⁸⁹Tc in the p1/2–g9/2 shell model with a surface delta force

⁸⁹Tc is modelled as five protons and eight neutrons outside an inert ⁷⁶Sr core, in the finite basis of the orbits 1p1/2 and 0g9/2 at ε = 0 and 0.9 MeV. They interact only through the surface delta force −4πA δ(Ω₁₂), with all radial integrals set to 1 and A = 0.3 MeV for pairs of isospin 0 and 0.2 MeV for isospin 1. Bound the ground-state energy E, the lowest of 23,436 levels.

After allowing for any numerical error, bounds are rounded outwards (lower ones down, upper ones up). Gaps come from the printed numbers, and each set of other percentages is rounded to sum to 100%.

Diagonal elements of the interaction V, in MeV:
p1/2–p1/2, J = 0, 1: −0.20, −0.30
p1/2–g9/2, J = 4, 5: −0.60, −0.33 (T = 0) and 0, −0.18 (T = 1)
g9/2–g9/2, J = 0…9: −1.00, −0.77, −0.24, −0.34, −0.13, −0.27, −0.07, −0.30, −0.04, −0.54
Between J = 0 pairs in p1/2, g9/2, V ≈ [−0.20, −0.45; −0.45, −1.00].

Average over all determinants of protons (p1/2)² (g9/2)³, neutrons (p1/2)² (g9/2)⁶. Pair counts times means of the unrounded V, isospin 0 then 1, are 3·(−0.300) + 3·(−0.200) for p1/2–p1/2, 9·(−0.450) + 27·(−0.100) for p1/2–g9/2 and 9.9·(−0.409) + 26.1·(−0.111) for g9/2–g9/2. With Σε = 8.1, this centroid gives E ≤ −7.09.

H is the sum over 78 pairs of V + (ε₁ + ε₂)/12, whose lowest eigenvalues, with their (J, T), are at least −1.078 (0⁺, 1), −0.848 (1⁺, 0), −0.526 (4⁻, 0) and −0.395 (9⁺, 0). So E ≥ 78·(−1.078) ≥ −84.09. By Sasaki's bound one pair state holds at most (13 − 1)/2 = 6 pairs, so filling the multiplets gives E ≥ 18·(−1.078) + 18·(−0.848) + 42·(−0.526) ≥ −56.76.

Minimizing ⟨H⟩ over two-body density matrices that obey necessary conditions gives a lower bound. Coupled to good angular momentum, the matrix has 18 entries, with ⟨T²⟩ ≥ 15/4. D, Q and G require ⟨O†O⟩ ≥ 0 for O = aa, a†a† and a†a, and T1 and T2 require ⟨O†O + OO†⟩ ≥ 0 for a†a†a† and a†a†a, in blocks labelled by the rank, parity and isospin of O. Where a row's optimum clearly violates a block not yet imposed, one is named. The last row gives up isospin averaging, to fix exactly Z = 5 valence protons.
conditions | blocks, largest size | E ≥ | gap | violated eigenvalue | time
D | 14, 2 | −84.08 | 2555% | G(1⁺, 0): −7.4 | 10 ms
DQ | 28, 2 | −60.94 | 1757% | G(1⁺, 0): −4.3 | 20 ms
DG | 38, 2 | −12.43 | 84% | Q(1⁺, 0): −0.36 | 30 ms
DQG | 52, 2 | −12.10 | 73% | T2(5/2⁺, 1/2): −0.35 | 30 ms
+T1 | 93, 5 | −11.76 | 61% | T2(5/2⁺, 1/2): −0.15 | 60 ms
+T2 | 140, 16 | −10.83 | 29% | – | 0.1 s
+sharp Z | 156, 32 | −10.66 | 23% | – | 0.4 s
From above, Hartree–Fock (0.2 s) gives −8.59 and diagonalization in the better parity sector (11,700 states, 0.9 s) gives −9.99. So −10.66 ≤ E ≤ −9.99 MeV, with the lower bound from the +sharp Z row, whose own certificate isn't printed. Gaps to that upper bound are shares of 2.90 MeV, the trial state's gain below the centroid.

In the trial state, the DQG certificate's squares make up its gap of 2.11 MeV (G 94%, D 4%, Q 2%). Of its 24 G blocks, these matter most. Listed, from unrounded values, are the lowest eigenvalue at the DQ optimum, the MeV lost if the block is dropped, its squares' value in the trial state, and the main transitions in its leading square.
block | eigenvalue | loss | value | transitions
(1⁺, 1) | −1.12 | 1.8 | 0.56 | 74% g9/2→g9/2, 26% p1/2→p1/2
(1⁺, 0) | −4.30 | 0.94 | 0.15 | 94% g9/2→g9/2, 6% p1/2→p1/2
(3⁺, 0) | −4.30 | 0.89 | 0.18 | 100% g9/2→g9/2
(5⁺, 0) | −4.30 | 0.82 | 0.19 | 100% g9/2→g9/2
(5⁻, 0) | −3.73 | 0.59 | 0.13 | 76% g9/2→p1/2, 24% p1/2→g9/2
(7⁺, 0) | −4.30 | 0.32 | 0.12 | 100% g9/2→g9/2
(2⁺, 1) | 2.07 | 0.23 | 0.47 | 100% g9/2→g9/2
(4⁺, 0) | 5.26 | 0.029 | 0.11 | 100% g9/2→g9/2

The orbits' occupations (uncertified), and the number of pairs in the fullest J = 0 isotriplet, with I the total spin:
optimum | p1/2 | g9/2 | pairs | ⟨I²⟩
DQ | 2.56 | 10.44 | 55.23 | −2139.7
DQG | 3.43 | 9.57 | 3.92 | 0.0
+T1 | 3.44 | 9.56 | 3.94 | 0.0
+T2 | 3.45 | 9.55 | 3.63 | 1.9
Hartree–Fock | 4.00 | 9.00 | 3.00 | 45.0
diagonalization | 3.63 | 9.37 | 3.31 | 24.8

The lowest level of each of these spins, with the same H, has these two lower bounds and upper bound:
I | DQG | +T2, proton number fixed exactly | E ≤
1/2 | −12.10 | −10.65 | −9.64
3/2 | −12.09 | −10.64 | −9.23
5/2 | −12.07 | −10.61 | −9.38
7/2 | −12.04 | −10.57 | −9.54
9/2 | −12.01 | −10.51 | −9.99
11/2 | −11.96 | −10.45 | −9.33
13/2 | −11.90 | −10.37 | −9.39
These figures can't order I = 1/2, 3/2, 5/2, 7/2, 11/2 or 13/2 against I = 9/2.